Proving the ground-state spin of a seven-site cluster with 12 bonds as the repulsion varies

The seven sites have one orbital each, and the 12 bonds are 1–2–…–7, 1–3, 1–4, 1–5, 2–4, 2–5 and 4–7. The Hamiltonian is H = −t Σ hᵢⱼ + U Σ nᵢ↑nᵢ↓, where hᵢⱼ = Σσ (c†ᵢσ cⱼσ + h.c.) hops along a bond. Here t = 1, so energies are in units of t.

E(S) is the finite model's lowest energy with nine electrons and total spin S. Which spin is lowest at each point of 3 ≤ U ≤ 8?

Lower bounds are rounded down, intervals where the spin is proved are rounded inwards, and those that contain a crossing outwards. Percentages come from the printed intervals.

The one-electron levels are −3.790, −1.218, −0.217, 0.661, 1, 1.387 and 2.177, so nine free electrons leave an open shell, with one in the orbital at 1. Values on a grid prove nothing in between, but each E is a minimum of functions linear in U, and so is concave. It therefore lies above the chord through any two lower bounds, between their points, and below the straight line ⟨H(U)⟩ of any one trial state, whose slope is that state's number of doubly occupied sites. The lower bounds below come from verified Cholesky factorizations (the numbers of multiplets are 490 for S = 1/2 and 224 for S = 3/2; 0.2 s in all), and the lines from the lowest state at each point, rounded upwards.

U | E(1/2) ≥ | line above E(1/2) | E(3/2) ≥ | line above E(3/2) | other spins ≥
3 | −0.4358 | −7.4221 + 2.3289U | −0.3406 | −7.0278 + 2.2291U | 0.9915
4 | 1.8452 | −7.1127 + 2.2395U | 1.8594 | −6.8353 + 2.1738U | 2.9915
4.3 | 2.5139 | −7.0288 + 2.2193U | 2.5095 | −6.7793 + 2.1603U | 3.5915
5 | 4.0532 | −6.8492 + 2.1806U | 4.0119 | −6.6546 + 2.1334U | 4.9915
8 | 10.4372 | −6.2826 + 2.09U | 10.2965 | −6.2354 + 2.0666U | 10.9915

The lines above E(3/2) from U = 5 and 8 meet at U ≈ 6.27545, at a height of 6.7334. The nearest rival chord, under E(1/2), is at 6.7674 there and clears both ends too, so S = 3/2 on that whole interval. Between U = 4 and 4.3, the chord under E(3/2) minus the line −7.1127 + 2.2395U above E(1/2) goes from 0.0141 to −0.00765, which gives S = 1/2 from 4 up to 4.194. Between U = 4.3 and 4, the chord under E(1/2) minus the line −6.7793 + 2.1603U above E(3/2) goes from 0.00391 to −0.0167, which gives S = 3/2 from 4.3 down to 4.244. The points were chosen one at a time, each near the middle of a long stretch that was still open. Using every interval's chords and the lines from its two ends, they decide this much:

point added | proved | share of the range left open
3 and 8 | S = 1/2 on (3, 3.47); S = 3/2 on (6.71, 8) | 65%
5 | S = 1/2 on (3, 3.62); S = 3/2 on (4.64, 8) | 20%
4 | S = 1/2 on (3, 4.16); S = 3/2 on (4.43, 8) | 5.4%
4.3 | S = 1/2 on (3, 4.21); S = 3/2 on (4.244, 8) | 0.68%

The doublet and the quartet cross somewhere in 4.210 ≤ U ≤ 4.244. At U = 4.3 their lines' slopes are 2.2193 and 2.1603, so raising U favours the quartet.